How a potential on C5 polarizes the rest of chlorobenzene

Chlorobenzene, C₆H₅Cl, is the planar ring C(Cl)–CH–CH–CH–CH–CH, numbered 1 to 6 in that order, with Cl7 on C1. The ring atoms lie on a circle in the yz plane, with z pointing from its centre to C1 and numbers increasing from +z towards +y, and outside bonds are radial. Its bonds, and their symmetric copies, are C1–C2 = 1.40, C2–C3 = 1.40, C3–C4 = 1.40, C1–Cl7 = 1.75 and C–H = 1.09 Å. Ĥ is the Coulomb Hamiltonian of 8 π electrons (50 more are frozen) in 7 orbitals: π₁² π₂² π₃² π₄² of Hartree–Fock (RHF) in cc-pVDZ, and the 3 virtual π combinations closest to the STO-3G space. Its rounded integrals define a finite-basis problem, not the continuum one. Energies are in Eh, with totals counted from E(RHF) = −689.641 Eh. The Fock levels are π₁ −0.540 (26% each on C1 and Cl7), π₂ −0.467 (58% on Cl7), π₃ −0.349, π₄ −0.335 (29% on C4), π₅ 0.219, π₆ 0.224 and π₇ 0.445. Percentages are uncertified weights of orbitals on atoms and, below, of vectors in excitations i → a of the RHF determinant (only the largest are listed).

ψ is the lowest of 260 ¹A₁ states (in C₂v), with energy E₀. Let O_b be the number of π electrons on atom b, in Löwdin-orthogonalized projections of the valence STO-3G functions. Adding −εO_a to Ĥ, where a is C5, changes ⟨O_b⟩ by εR_b to first order. Bound R_b, first when b is C6. Bounds are rounded outwards. Widths are taken from the printed bounds; other table entries, intermediate steps and diagnostics use unrounded values.

As an exception, the self-response's ratio to the uncoupled one comes from the printed numbers. Its range is rounded outwards.

R_b = 2⟨f|K⁻¹|g⟩, where K = Ĥ − E₀, and f and g are the parts of O_aψ and O_bψ orthogonal to ψ. An untimed diagonalization, then verified, supplies ψ and the gap in K ⪰ Δ for each symmetry in which f has a part:
symmetry | states | lowest state | Δ | f consists of | ‖f‖ | ‖g‖ | ⟨f, g⟩
¹A₁ | 259 | 18% π₂ → π₅ | 0.373 | 45% π₃ → π₆ and 15% π₂ → π₇ | 0.4311 | 0.4303 | −0.1023
¹B₂ | 230 | 39% π₃ → π₅ | 0.239 | 34% π₃ → π₇ and 21% π₂ → π₆ | 0.4235 | 0.4225 | −0.072

For any x and y, with residuals r = f − Kx and s = g − Ky, J = ⟨f, y⟩ + ⟨x, s⟩ is off by ⟨r|K⁻¹|s⟩. As ‖2K⁻¹ − 1/Δ‖ ≤ 1/Δ, R_b lies in 2J + (⟨r, s⟩ ± ‖r‖‖s‖)/Δ, summed over symmetries (Barnsley–Robinson). With x = y = 0 this is (−0.1023 ± 0.4311×0.4303)/0.373 + (−0.07201 ± 0.4235×0.4225)/0.239 ≈ [−1.83, 0.68]. Taking x = f/ω, with f's mean excitation energy ω = 0.503 and 0.523, and y likewise, gives −0.6535 + (−0.01081 ± 0.1157×0.1180)/0.373 + (−0.0004169 ± 0.06878×0.07286)/0.239 ≈ [−0.75, −0.62]. Later rows make J stationary in larger spaces: the span of O_cψ over all atoms c, or excitations of the determinant. Widths are relative to the uncertified R_b = −0.691.
x and y | dimension | ms | 2J | centre shift | ± | R_b | relative width | R_a
x = y = 0 | 0 | 2 | 0 | −0.576 | 1.246 | [−1.83, 0.68] | 363% | [0.00, 2.50]
x ∝ f, y ∝ g | 2 | 2 | −0.653 | −0.031 | 0.058 | [−0.75, −0.62] | 19% | [1.42, 1.54]
span of all O_cψ | 6 | 2 | −0.6485 | −0.034 | 0.0478 | [−0.731, −0.634] | 14% | [1.435, 1.529]
singles | 12 | 2 | −0.638 | −0.112 | 0.437 | [−1.19, −0.31] | 127% | [1.27, 2.16]
up to doubles | 90 | 3 | −0.636 | −0.121 | 0.303 | [−1.06, −0.45] | 88% | [1.34, 1.96]
up to triples | 254 | 3 | −0.6911 | −0.0004 | 0.017 | [−0.709, −0.674] | 5.1% | [1.481, 1.516]
up to quadruples | 419 | 5 | −0.6903 | −0.004 | 0.0072 | [−0.702, −0.687] | 2.2% | [1.484, 1.499]

Pooling the symmetries, with one gap and total norms, would make the doubles' interval 1.2 times as wide. The 6 vectors made from the correlated ψ give an interval 6.3 times narrower than the 90 excitations of the determinant.

For all atoms, beside the uncertified sum over uncoupled RHF orbitals:
b | bonds from C5 | ⟨f, g⟩ | uncoupled | x ∝ f, y ∝ g | span of all O_cψ | up to quadruples | first of all the trial spaces to fix the sign
C5 | 0 | 0.3651 | 1.470 | [1.42, 1.54] | [1.435, 1.529] | [1.484, 1.499] | x ∝ f, y ∝ g
C4 | 1 | −0.1732 | −0.597 | [−0.720, −0.634] | [−0.717, −0.638] | [−0.6933, −0.6855] | x ∝ f, y ∝ g
C6 | 1 | −0.1743 | −0.602 | [−0.75, −0.62] | [−0.731, −0.634] | [−0.702, −0.687] | x ∝ f, y ∝ g
C1 | 2 | 0.0066 | 0.019 | [0.029, 0.118] | [0.037, 0.114] | [0.0807, 0.0884] | x ∝ f, y ∝ g
C3 | 2 | 0.0065 | 0.019 | [0.01, 0.13] | [0.024, 0.118] | [0.076, 0.091] | x ∝ f, y ∝ g
C2 | 3 | −0.0303 | −0.308 | [−0.32, −0.20] | [−0.315, −0.219] | [−0.283, −0.268] | x ∝ f, y ∝ g
Cl7 | 3 | −0.0004 | 0.0004 | [−0.014, 0.010] | [−0.011, 0.009] | [−0.0017, 0.0014] | never

By the best bounds on R_a, the self-response is 1.00 to 1.02 times the uncoupled one.